Free energy of the four-state Potts ferromagnet on the trilayer square lattice

The infinite trilayer square lattice has sites A, B and C in each cell (x,y). The bonds are A–A(1,0), A–A(0,1), A–B, B–B(1,0), B–B(0,1), B–C, C–C(1,0), C–C(0,1) and their translates, where a bare letter means cell 0. Each site has one of the colours a, b, c, d, and δᵢⱼ is 1 for equal colours and 0 otherwise. The Boltzmann weight has a factor (5/3)^δᵢⱼ for each bond. Z sums these weights on a box of N sites with free boundaries. Bound p = lim (ln Z)/N, which is −βf per site.

Bounds are rounded outwards (lower ones down, upper ones up). Gaps and percentages come from the printed numbers.

The best product state found is uniform. By Gibbs–Bogoliubov, p is at least any state's entropy plus its mean log weight, here ln 4 + (2/3) ln(5/3), so p ≥ 1.7268.

Order the sites by y, then x, then letter, and write the weight as a product of one factor W per site, which depends on that site and on a few earlier ones, its shield. Summing over the last site turns its W into a number R(shield), and so on backwards, so each site multiplies Z by between min R and max R. Moving a positive factor from some sites in one W to their translates in another leaves p unchanged, and can make R more even. Each site is numbered 0, and its shield 1, 2, … is the first k of its list, but always includes those before the semicolon, with which it interacts.
A: A(−1,0), A(0,−1); B(−1,0), B(0,−1), A(1,−1), B(1,−1), C(−1,0), A(2,−1)
B: A, B(−1,0), B(0,−1); C(−1,0), B(1,−1), C(0,−1), C(1,−1), B(2,−1)
C: B, C(−1,0), C(0,−1); C(1,−1), B(1,−1), C(2,−1), A, B(−1,0)
Shield states are listed up to permuting the colours.

With nothing moved, only the sites that interact with site 0 matter.
A: W = (5/3)^(δ₀₁ + δ₀₂), so R(aa) = 25/9 + 3 = 52/9, R(ab) = 2×5/3 + 2 = 16/3.
B: W = (5/3)^(δ₀₁ + δ₀₂ + δ₀₃), so R(aaa) = 125/27 + 3 = 206/27, R(aab) = R(aba) = R(abb) = 25/9 + 5/3 + 2 = 58/9, R(abc) = 3×5/3 + 1 = 6.
C: W = (5/3)^(δ₀₁ + δ₀₂ + δ₀₃), so R(aaa) = 125/27 + 3 = 206/27, R(aab) = R(aba) = R(abb) = 25/9 + 5/3 + 2 = 58/9, R(abc) = 3×5/3 + 1 = 6.
Hence 16/3 × 6 × 6 ≤ e^(3p) ≤ 52/9 × 206/27 × 206/27, and 1.752 ≤ p ≤ 1.940.

At k = 3, move factors from 1,2 of B to 0,3 of A.
A: W = (5/3)^(δ₀₁ + δ₀₂) · (9/8)^δ₀₃, so R(aaa) = 25/8 + 3 = 49/8, R(aab) = 25/9 + 9/8 + 2 = 425/72, R(aba) = R(abb) = 15/8 + 5/3 + 2 = 133/24, R(abc) = 2×5/3 + 9/8 + 1 = 131/24.
B: W = (5/3)^(δ₀₁ + δ₀₂ + δ₀₃) · (8/9)^δ₁₂, so R(aaa) = 1000/243 + 3×8/9 = 1648/243, R(aab) = 200/81 + 40/27 + 2×8/9 = 464/81, R(aba) = R(abb) = 25/9 + 5/3 + 2 = 58/9, R(abc) = 3×5/3 + 1 = 6.
C: W = (5/3)^(δ₀₁ + δ₀₂ + δ₀₃), so R(aaa) = 125/27 + 3 = 206/27, R(aab) = R(aba) = R(abb) = 25/9 + 5/3 + 2 = 58/9, R(abc) = 3×5/3 + 1 = 6.
Hence 131/24 × 464/81 × 6 ≤ e^(3p) ≤ 49/8 × 1648/243 × 206/27, and 1.744 ≤ p ≤ 1.920.

At k = 4, move factors from 1,2 of B to 0,3 of A; 1,3 of B to 0,4 of A; 1,2 of C to 0,4 of B; 2,3 of C to 0,4 of C and 3,4 of C to 2,0 of C.
A: W = (5/3)^(δ₀₁ + δ₀₂) · (11/10)^(δ₀₃ + δ₀₄), so R(aaaa) = 121/36 + 3 = 229/36, R(aaab) = R(aaba) = 277/45, R(aabb) = 5389/900, R(aabc) = 269/45, R(abaa) = R(abbb) = 341/60, R(abab) = R(abba) = 17/3, R(abcc) = 1663/300, R(abcd) = 2×5/3 + 2×11/10 = 83/15, and otherwise R = 28/5.
B: W = (5/3)^(δ₀₁ + δ₀₂ + δ₀₃) · (10/11)^(δ₁₂ + δ₁₃) · (12/11)^δ₀₄, so R(aaaa) = 6.653, R(aaab) = 6.381, R(aaba) = R(abaa) = 6.088, R(aabb) = R(abab) = 5.996, R(aabc) = R(abac) = 2.525 + 1.515 + 0.992 + 0.909 = 5.941, R(abba) = 6.596, R(abbb) = 1.667 + 3.030 + 2 = 6.697, R(abbc) = 6.535, R(abca) = R(abcb) = R(abcc) = 6.152, R(abcd) = 6.091.
C: W = (5/3)^(δ₀₁ + δ₀₂ + δ₀₃) · (11/12)^δ₁₂ · (10/9)^(δ₀₄ − δ₂₃) · (29/28)^(δ₀₂ − δ₃₄), so R(aaaa) = 6.633, R(aaab) = 6.523, R(aaba) = 6.291, R(aabb) = 2.546 + 1.639 + 2×0.885 = 5.955, R(aabc) = 6.100, R(abaa) = 6.578, R(abab) = 2.778 + 1.918 + 2 = 6.696, R(abac) = 6.615, R(abba) = 6.056, R(abbb) = 5.964, R(abbc) = 5.989, R(abca) = 6.245, R(abcb) = 6.251, R(abcc) = 6.029, R(abcd) = 6.171.
Hence, rounding outwards, 83/15 × 5.941 × 5.955 ≤ e^(3p) ≤ 229/36 × 6.697 × 6.696, and 1.758 ≤ p ≤ 1.885.

At k = 5, move factors from 1,2 of A to 0,5 of A; 1,2 of B to 0,3 of A; 1,3 of B to 0,4 of A; 2,3 of B to 0,5 of B; 1,2 of C to 0,4 of B and 2,3 of C to 0,4 of C.
A: W = (5/3)^(δ₀₁ + δ₀₂) · (13/12)^(δ₀₅ − δ₁₂) · (12/11)^(δ₀₃ + δ₀₄). The 51 sums run from R(aabcd) = 2.564 + 2×1.007 + 1 = 5.578 to R(aaaaa) = 3.306 + 3×0.923 = 6.075.
B: W = (5/3)^(δ₀₁ + δ₀₂ + δ₀₃) · (11/12)^(−δ₀₅ + δ₁₂ + δ₁₃ + δ₂₃) · (11/10)^δ₀₄. The 51 sums run from R(aaabc) = 3.5660 + 0.8473 + 0.8403 + 0.7703 ≈ 6.024 to R(aaaaa) = 4.2792 + 3×0.7703 ≈ 6.590.
C: W = (5/3)^(δ₀₁ + δ₀₂ + δ₀₃) · (10/11)^(−δ₀₄ + δ₁₂ + δ₂₃). The 51 sums run from R(aabca) = 2.525 + 1.515 + 1 + 0.909 = 5.949 to R(abaaa) = 3.0556 + 1.6667 + 2 ≈ 6.722.
Hence, rounding outwards, 5.578 × 6.023 × 5.949 ≤ e^(3p) ≤ 6.076 × 6.590 × 6.723, and 1.765 ≤ p ≤ 1.866.

Next, arbitrary moved factors are optimized for each side separately, the lower one by a local search. The upper bound is then the Markov entropy decomposition, which replaces the entropy per site by that of a site given its shield. Gaps are relative to Δ = p − 1.7268, the gain over uniformly random states, which is 0.0767 at the midpoint of the best bounds.
k | shield states | p ≥ | p ≤ | gap/Δ | time
2 | 12 | 1.752 | 1.940 | 245% | 0.07 s
3 | 15 | 1.758 | 1.903 | 189% | 0.08 s
4 | 45 | 1.773 | 1.868 | 124% | 0.1 s
5 | 153 | 1.784 | 1.839 | 72% | 0.2 s
6 | 561 | 1.792 | 1.820 | 37% | 0.4 s
7 | 2,145 | 1.794 | 1.817 | 30% | 1 s
8 | 8,385 | 1.795 | 1.812 | 22% | 10 s

Adding B(1,−1) for A, C(0,−1) for B and C(2,−1) for C at k = 6 divides the gap by 2.0, while adding C(−1,0) for A, C(1,−1) for B and A for C at k = 7 removes 18% of it. The Bethe approximation, 1.7974, is not excluded by the bounds. At k = 6, the upper bound is 1.940 with nothing moved, no better with one-site factors, 1.825 with pairs and 1.820 with triples, as with all factors.

The local distribution that attains the k = 8 upper bound has, uncertified, ⟨δᵢⱼ⟩ = 0.403, against 0.250 in the product state. With the weight (5/3)^(δᵢⱼ) changed to w^(δᵢⱼ), w = 4/3 gives p ≤ 1.602 and w = 25/12 gives p ≤ 2.110. As p is convex in ln w, with slope (8/3)⟨δᵢⱼ⟩, chords to p ≥ 1.795 prove 0.32 ≤ ⟨δᵢⱼ⟩ ≤ 0.53, averaged over bonds. For the entropy s = p − (8/3)⟨δᵢⱼ⟩ ln(5/3) that means 1.07 ≤ s ≤ 1.38, out of ln 4 = 1.386.